Handy–Bessis bounds for the potential 3/r + 4r² + 0.5r⁴ (two dimensions, ℓ = 1)

A particle in two dimensions has H = ½p² + V(r), with V = 3/r + 4r² + 0.5r⁴ and ħ = m = 1. Its angular momentum is ℓ = 1. Bound the lowest level of this sector, E₀.

Bounds, including derived ones, are rounded outwards (lower ones down, upper ones up). Widths come from the printed numbers.

The reduced radial function u obeys −0.5u″ + Uu = Eu, with U = 0.375r⁻² + 3r⁻¹ + 4r² + 0.5r⁴, and vanishes at the origin like r^(3/2). The lowest state has no node, so μₜ = ∫rᵗ Gu dr, with G = r^(3/2), are the moments of a positive measure. For a test function Gh, (H − E)Gh = GR with
  R = −0.5h″ − 1.5r⁻¹h′ + (0.5r⁴ + 4r² + 3r⁻¹ − E)h.
At E = E₀, ∫GRu dr = 0. Taking h = rᵗ gives
  0.5μₜ₊₄ + 4μₜ₊₂ − Eμₜ + 3μₜ₋₁ − 0.5t(t + 2)μₜ₋₂ = 0
With μ₀ = 1, in terms of E, μ₁, μ₋₁, μ₂ and μ₃,
  μ₄ = 2E − 6μ₋₁ − 8μ₂
  μ₅ = −6 + 2Eμ₁ + 3μ₋₁ − 8μ₃
  μ₆ = 8 − 16E − 6μ₁ + 48μ₋₁ + 64μ₂ + 2Eμ₂
  μ₇ = 48 + 15μ₁ − 16Eμ₁ − 24μ₋₁ − 6μ₂ + 64μ₃ + 2Eμ₃

Their Hankel matrix must be positive, also when weighted by r⁻¹. For instance,
  μ₂μ₄ − μ₃² = 2Eμ₂ − 8μ₂² − 6μ₂μ₋₁ − μ₃² ≥ 0
  μ₃μ₅ − μ₄² = −4E² + 32Eμ₂ − 6μ₃ + 24Eμ₋₁ + 2Eμ₁μ₃ − 64μ₂² − 96μ₂μ₋₁ − 8μ₃² + 3μ₃μ₋₁ − 36μ₋₁² ≥ 0
Where that fails, some h has R > 0, which the integral above forbids at E₀. At E = 8.6,
  h = r² − 4r + 4.1
  h′ = 2r − 4
  h″ = 2
  R = 0.5r⁶ − 2r⁵ + 6.05r⁴ − 16r³ + 7.8r² + 37.4r − 51.26 + 18.3r⁻¹
R is positive for r > 0, with minimum 0.29 at r ≈ 0.804. As h > 0 too, the local energy E + R/h exceeds E, and E₀ > 8.6 (Barta).
At E = 11,
  h = r⁴ − 5.3r³ + 9.5r² − 5.7r − 0.03
  h′ = 4r³ − 15.9r² + 19r − 5.7
  h″ = 12r² − 31.8r + 19
  R = 0.5r⁸ − 2.65r⁷ + 8.75r⁶ − 24.05r⁵ + 26.985r⁴ + 38.5r³ − 132.52r² + 130.95r − 54.77 + 8.46r⁻¹
R is positive for r > 0, with minimum 0.012 at r ≈ 1.19. Here h changes sign at r ≈ 1.56. Kept only where h < 0, so that hR < 0, the test function is a trial state of energy below E, so E₀ < 11.
The table has the best bounds found as more moments are used, each with an exactly checked h. Diagonalization guides the search for E. The interval's width is relative to the first excitation energy in this sector, E₁ − E₀ ≈ 6.36.

moments up to | matrix size | E₀ | width | seconds
r⁴ | 3 | ≥ 6.3 | — | 0.02
r⁶ | 4 | ≥ 9.0 | — | 0.03
r⁸ | 5 | [9.0, 10.9] | 0.30 | 0.04
r¹⁰ | 6 | [10.02, 10.68] | 0.10 | 0.04
r¹² | 7 | [10.15, 10.28] | 0.020 | 0.05
r¹⁴ | 8 | [10.202, 10.220] | 0.0028 | 0.06
r¹⁶ | 9 | [10.2131, 10.2170] | 6.1×10⁻⁴ | 0.09
r²⁰ | 11 | [10.213683, 10.21378] | 1.5×10⁻⁵ | 0.1
r²⁴ | 13 | [10.2137137, 10.2137151] | 2.2×10⁻⁷ | 0.2

With moments up to r¹⁰: without the matrix weighted by r⁻¹, only E₀ ≥ 0.4 is found. Any positive factor may multiply both the measure and the test function, which changes the recursion. With moments up to r¹⁰, and factors scaled to the diagonalized state's size:

factor | E₀ | width
exp(−r) | [10.10, 10.44] | 0.053
exp(−2r) | [9.99, 10.28] | 0.046
exp(−6r) | [9.92, 10.28] | 0.057
exp(−0.5r²) | [10.188, 10.29] | 0.016
exp(−r²) | [10.198, 10.2150] | 0.0027
exp(−3r²) | [−23.1, 10.51] | 5.3

With the factor exp(−r²),
  R = −0.5h″ + (2r − 1.5r⁻¹)h′ + (0.5r⁴ + 2r² + 4 + 3r⁻¹ − E)h
  0.5μₜ₊₄ + 2μₜ₊₂ + [2(t + 2) − E]μₜ + 3μₜ₋₁ − 0.5t(t + 2)μₜ₋₂ = 0
At E = 10.19,
  h = r⁴ − 3.1r³ + 0.8r² + 2.63r + 1.48
  h′ = 4r³ − 9.3r² + 1.6r + 2.63
  h″ = 12r² − 18.6r + 1.6
  R = 0.5r⁸ − 1.55r⁷ + 2.4r⁶ − 4.885r⁵ + 4.15r⁴ + 8.849r³ − 20.092r² + 14.6303r − 4.4712 + 0.495r⁻¹
R is positive for r > 0, with minimum 0.0082 at r ≈ 0.854. Also h > 0, so E₀ > 10.19.
At E = 10.217,
  h = r⁶ − 5r⁵ + 6r⁴ + 2.3r³ + 2.4r² − 12.22r − 5.75
  h′ = 6r⁵ − 25r⁴ + 24r³ + 6.9r² + 4.8r − 12.22
  h″ = 30r⁴ − 100r³ + 72r² + 13.8r + 4.8
  R = 0.5r¹⁰ − 2.5r⁹ + 5r⁸ − 8.85r⁷ + 18.983r⁶ − 17.425r⁵ − 26.377r⁴ + 80.5609r³ − 81.9208r² + 41.48174r − 10.51225 + 1.08r⁻¹
R is positive for r > 0, with minimum 0.0025 at r ≈ 0.737. Here h changes sign at r ≈ 2.22, so E₀ < 10.217.

moments up to | E₀ with this factor | width | seconds
r⁴ | ≥ 9.2 | — | 0.02
r⁶ | [9.2, 10.44] | 0.19 | 0.02
r⁸ | [10.195, 10.41] | 0.034 | 0.03
r¹⁰ | [10.198, 10.2150] | 0.0027 | 0.03
r¹² | [10.21356, 10.2150] | 2.3×10⁻⁴ | 0.04
r¹⁴ | [10.21361, 10.213737] | 2.0×10⁻⁵ | 0.06
r¹⁶ | [10.2137114, 10.213722] | 1.7×10⁻⁶ | 0.06
r²⁰ | [10.21371446, 10.21371455] | 1.4×10⁻⁸ | 0.1

Let E* be the lowest level for ℓ = 2. With test functions r^(5/2) exp(−r²) h,
  R = −0.5h″ + (2r − 2.5r⁻¹)h′ + (0.5r⁴ + 2r² + 6 + 3r⁻¹ − E)h
  0.5μₜ₊₄ + 2μₜ₊₂ + [2(t + 3) − E]μₜ + 3μₜ₋₁ − 0.5t(t + 4)μₜ₋₂ = 0
  μ₄ = −12 + 2E − 6μ₋₁ − 4μ₂
  μ₅ = −6 − 16μ₁ + 2Eμ₁ + 5μ₋₁ − 4μ₃
  μ₆ = 60 − 8E − 6μ₁ + 24μ₋₁ − 4μ₂ + 2Eμ₂
At E = 12.45,
  h = r⁴ − 2r³ − 3r² + 4.76r + 4.09
  h′ = 4r³ − 6r² − 6r + 4.76
  h″ = 12r² − 12r − 6
  R = 0.5r⁸ − r⁷ + 0.5r⁶ − 1.62r⁵ − 2.405r⁴ + 13.42r³ − 6.47r² − 9.182r + 5.8995 + 0.37r⁻¹
R is positive for r > 0, with minimum 0.012 at r ≈ 0.994. Also h > 0, so E* > 12.45.
At E = 12.7,
  h = r⁴ − 10r³ + 33r² − 32r − 3.7
  h′ = 4r³ − 30r² + 66r − 32
  h″ = 12r² − 60r + 66
  R = 0.5r⁸ − 5r⁷ + 18.5r⁶ − 36r⁵ + 65.45r⁴ − 54r³ − 142.5r² + 354.4r − 269.21 + 68.9r⁻¹
R is positive for r > 0, with minimum 0.30 at r ≈ 1.33. Here h changes sign at r ≈ 1.98, so E* < 12.7.
Moments up to r²⁰ put E* in [12.52760450, 12.52760460], and E* − E₀ in [2.31388995, 2.31389014].